A Coulomb centre in an anisotropic trap

A particle in three dimensions has H = p₁² + p₂² + p₃² − 1/r + x²/4 + z², with ħ = 1 and momenta p₁, p₂, p₃ along x, y, z. Enclose its lowest energy E₀.

Bounds are rounded outwards (lower ones down, upper ones up). Gaps and percentages come from the rounded numbers as printed.

Split the coefficient of pᵢ² as sᵢ² + tᵢ². Expanding Σ‖(sᵢ∂ᵢ + κxᵢ/r)ψ‖² ≥ 0 gives Σsᵢ²pᵢ² ≥ (κ/r)Σsᵢ(1 − xᵢ²/r²) − κ², and the last sum is at least that of the two smallest sᵢ, so κ can be set to cancel the Coulomb term. The rest of each kinetic term goes to the trap, as t²p² + w²x² ≥ tw.

All of the kinetic energy: s = (1, 1, 1) needs κ = 1/(1 + 1) = 1/2, so E₀ ≥ −1/4 = −0.25.

One share for all axes: s = (4/5, 4/5, 4/5) leaves t = (3/5, 3/5, 3/5), and needs κ = 1/(4/5 + 4/5) = 5/8, so E₀ ≥ −25/64 + 3/10 + 3/5 = 163/320 > 0.50.

A share for each axis: s = (4/5, 1, 3/5) leaves t = (3/5, 0, 4/5), and needs κ = 1/(3/5 + 4/5) = 5/7, so E₀ ≥ −25/49 + 3/10 + 4/5 = 289/490 > 0.58.

A radial state sees the averages over the axes, (−∇² + V) with V = 5r²/12 − 1/r; call the bracket's lowest level ε. The state ψ = e^(−a²r²/2) has ⟨rⁿ⁺²⟩/⟨rⁿ⟩ = (n + 3)/(2a²) and ⟨r⟩ = 2/(√π·a), and kinetic energy 3a²/2. So ⟨−∇² + V⟩ = 3a²/2 + 5/(8a²) − 2a/√π, which has a minimum near a = 0.917, and a = 7/8 gives ε ≤ 147/128 + 40/49 − 7/(4√π) < 0.98. Hence E₀ ≤ ε ≤ 12323/6272 − 7/(4√π) < 0.98.

So 0.58 ≤ E₀ ≤ 0.98, a gap of 36% of the kinetic energy (1.11). Numerically (uncertified) E₀ ≈ 0.782. On the same scale the lower bounds −0.25, 0.50 and 0.58 miss it by 93%, 25% and 18%, and the upper by 18%.